Bounds on the magnetization curve of the mixed-spin (1/2, 1) Heisenberg antiferromagnet on a bond-depleted square lattice, J = (1, 1, 1/4, 3/4)

Spins 1/2 (A, C and D sites) and 1 (B sites) sit on an infinite square lattice with 1/6 of its bonds removed. Its 2D cell has six sites (A1, A2, B, C1, C2, D), and C2(−1,0) is C2 shifted by (−1,0) cells. Each cell's ten bonds form four symmetry classes:
class 1, J₁ = 1: A1–C2, A1–C2(−1,0), A2–C1, A2–C1(1,0) (making chains)
class 2, J₂ = 1: B–D, B–D(1,0) (making chains)
class 3, J₃ = 1/4: A1–B(0,1), A2–B (making three-site paths)
class 4, J₄ = 3/4: A1–C1, A2–C2 (making dimers)
H = Σ J Sᵢ·Sⱼ − h Σ Sᶻᵢ counts each bond once, with ħ = 1. Bound the ground-state energy per site e at every h ≥ 0, and the field h* at which all spins become polarized.

Decimal bounds and ranges are rounded outwards (lower ends down, upper ends up). Gaps and the trial energy's size come from the rounded bounds.

Let c₁, c₂, c₃, c₄ be the mean of ⟨S·S⟩ over each class, and m that of ⟨Sᶻ⟩, which by site letter is m = (1/3)m(A) + (1/6)m(B) + (1/3)m(C) + (1/6)m(D). Then e = (2/3)c₁ + (1/3)c₂ + (1/12)c₃ + (1/4)c₄ − hm. A piece with total spin T has Tᶻ ≤ T, so any rising line under its levels, plotted against T, is an operator inequality in Tᶻ. Averaged over the piece's symmetry copies, it holds for these means in any state. S₁, S₂, … are a piece's spins as listed, and a sum of spins shares its letter with its quantum number.

The bond A1–C2 has levels −3/4, 1/4 at T = 0, 1, so c₁ ≥ max[−3/4, m(A) + m(C) − 3/4].
The bond D–B has levels −1, 1/2 at T = 1/2, 3/2, so c₂ ≥ max[−1, (3/2)m(B) + (3/2)m(D) − 7/4].
The bond A1–B(0,1) likewise gives c₃ ≥ max[−1, (3/2)m(A) + (3/2)m(B) − 7/4].
The bond A1–C1 likewise gives c₄ ≥ max[−3/4, m(A) + m(C) − 3/4].
(a) On the three-arm star {A1, C1, C2, C2(−1,0)}, K = S₂+S₃+S₄ and T = S₁+K give S₁·K = (1/2)T(T+1) − (1/2)K(K+1) − 3/8. Its lowest level for each T is −3/4, −5/4, 3/4 at T = 0, 1, 2, and Tᶻ averages to m(A) + 3m(C). So
  2c₁ + c₄ ≥ max[−5/4, 2m(A) + 6m(C) − 13/4].
(b) On the three-arm star {B, A2, D, D(1,0)}, K = S₂+S₃+S₄ and T = S₁+K give S₁·K = (1/2)T(T+1) − (1/2)K(K+1) − 1. Its lowest level for each T is −5/2, −1, 3/2 at T = 1/2, 3/2, 5/2, and Tᶻ averages to m(A) + m(B) + 2m(D). So
  2c₂ + c₃ ≥ max[−5/2, (3/2)m(A) + (3/2)m(B) + 3m(D) − 13/4, (5/2)m(A) + (5/2)m(B) + 5m(D) − 19/4].
(c) On the two-arm star {D, B, B(−1,0)}, K = S₂+S₃ and T = S₁+K give S₁·K = (1/2)T(T+1) − (1/2)K(K+1) − 3/8. Its lowest level for each T is −1, −3/2, 1 at T = 1/2, 3/2, 5/2, and Tᶻ averages to 2m(B) + m(D). So
  2c₂ ≥ max[−3/2, 5m(B) + (5/2)m(D) − 21/4].
(d) On the four-arm star {A1, C1, C2, C2(−1,0), B(0,1)}, K = S₂+S₃+S₄+S₅ and T = S₁+K give S₁·K = (1/2)T(T+1) − (1/2)K(K+1) − 3/8. Its lowest level for each T is −3/4, −5/4, −7/4, 5/4 at T = 0, 1, 2, 3, and Tᶻ averages to m(A) + m(B) + 3m(C). So
  2c₁ + c₃ + c₄ ≥ max[−7/4, 3m(A) + 3m(B) + 9m(C) − 31/4].

Minimizing e under these, with c₁ ≤ 1/4, c₂ ≤ 1/2, c₃ ≤ 1/2, c₄ ≤ 1/4, |m(A)| ≤ 1/2, |m(B)| ≤ 1, |m(C)| ≤ 1/2 and |m(D)| ≤ 1/2, gives a broken line:
h | optimal c₁, c₂, c₃, c₄ | optimal m(A), m(B), m(C), m(D) | e ≥
0 to 1/2 | −3/4, −3/4, −1/2, 1/4 | −1/3, 1/6, 1/3, 1/2 | −35/48 − (1/9)h
1/2 to 2 | −5/12, −3/4, −1/2, −5/12 | 0, 1/2, 1/3, 1/6 | −97/144 − (2/9)h
2 to 3 | −47/132, −3/4, −15/22, −47/132 | 1/22, 2/3, 23/66, 0 | −1003/1584 − (8/33)h
3 to 79/26 | −47/132, −7/44, −15/22, −47/132 | 1/22, 2/3, 23/66, 13/33 | −691/1584 − (61/198)h
79/26 to 27/8 | 1/4, −1/2, 0, 1/4 | 1/2, 2/3, 1/2, 1/6 | 1/16 − (17/36)h
above 27/8 | 1/4, 1/2, 1/2, 1/4 | 1/2, 1, 1/2, 1/2 | 7/16 − (7/12)h
As e is concave in h, and its slope is at least −7/12, only the corners need proof, each by a positive combination of the inequalities. For example:
  h = 0: e = (1/6)c₁ + (1/6)(2c₁ + c₄) + (1/3)c₂ + (1/12)(2c₁ + c₃ + c₄) ≥ −1/8 − 5/24 − 1/4 − 7/48 = −35/48
  h = 3: e = (119/198)(c₁ − m(A) − m(C)) + (25/198)(2c₂ − 3m(B) − 3m(D)) + (2/99)(2c₃ − 3m(A) − 3m(B)) + (43/198)(c₄ − m(A) − m(C)) + (1/33)(2c₁ + c₄ − 2m(A) − 6m(C)) + (2/99)(4c₂ + 2c₃ − 3m(A) − 3m(B) − 6m(D)) + (1/396)(2c₁ + c₃ + c₄) ≥ −119/264 − 175/396 − 7/99 − 43/264 − 13/132 − 13/99 − 7/1584 = −2155/1584
  h = 27/8: e = (5/96)(−m(A)) + (5/24)(−m(C)) + (2/3)(c₁ − m(A) − m(C)) + (13/96)(2c₂ − 3m(B) − 3m(D)) + (5/192)(2c₃ − 3m(A) − 3m(B)) + (1/4)(c₄ − m(A) − m(C)) + (1/64)(4c₂ + 2c₃ − 5m(A) − 5m(B) − 10m(D)) ≥ −5/192 − 5/48 − 1/2 − 91/192 − 35/384 − 3/16 − 19/128 = −49/32

Trial states give upper bounds. In the cone state the spins have azimuth 0° at A1, 0° at A2, 180° at B, 180° at C1, 180° at C2, 0° at D in every cell, and one polar angle θ. So e ≤ −(7/16) sin²θ + (7/16) cos²θ − (7/12)h cos θ, which is least at cos θ = (1/3)h, up to 1.
State 1 has A1, A2 and D down and the rest up: c₁ = −1/4, c₂ = −1/2, c₃ = −1/2, c₄ = −1/4 and m = 1/12, so e ≤ −7/16 − (1/12)h.
State 2 has all spins up: c₁ = 1/4, c₂ = 1/2, c₃ = 1/2, c₄ = 1/4 and m = 7/12, so e ≤ 7/16 − (7/12)h.

The pieces are added one at a time below. Gaps are relative to 0.437, the size of the trial energy at h = 0. The last column is what the inequalities allow once e is at most the trial energy, before that is rounded.
h | e ≥ from bonds | with (a) | with (b) | with (c) | with (d) | e ≤ | gap | m over its saturated value
0 | −1.105 | −0.855 | −0.813 | −0.771 | −0.730 | −0.437 (state 1) | 67% | ≤ 0.53
0.5 | −1.146 | −0.896 | −0.855 | −0.827 | −0.785 | −0.479 (state 1) | 70% | ≤ 0.61
1 | −1.188 | −0.994 | −0.952 | −0.919 | −0.896 | −0.534 (cone) | 83% | ≤ 0.71
1.5 | −1.230 | −1.091 | −1.049 | −1.028 | −1.007 | −0.656 (cone) | 80% | ≤ 0.80
2 | −1.271 | −1.188 | −1.153 | −1.139 | −1.119 | −0.826 (cone) | 67% | 0.08 to 0.88
2.5 | −1.313 | −1.285 | −1.257 | −1.250 | −1.240 | −1.045 (cone) | 45% | 0.22 to 0.96
3 | −1.438 | −1.438 | −1.362 | −1.362 | −1.361 | −1.312 (state 2) | 11% | 0.36 to 1.00

Above h = 27/8 the lower bound equals the polarized state's energy, so h* ≤ 27/8. The cone is lower than that state up to h = 3. Small tilts εu, with u = 3, 3, −5, −2, −2, 9 on A1, A2, B, C1, C2, D, do better. As Σ(uᵢ − uⱼ)² is 100, 392, 128 and 50 by class, they change a cell's energy by ε²/2 times hΣSᵢuᵢ² − ΣJSᵢSⱼ(uᵢ − uⱼ)² = (157/2)h − 1971/8, which is negative for h < 1971/628. So 3.138 ≤ h* ≤ 3.375.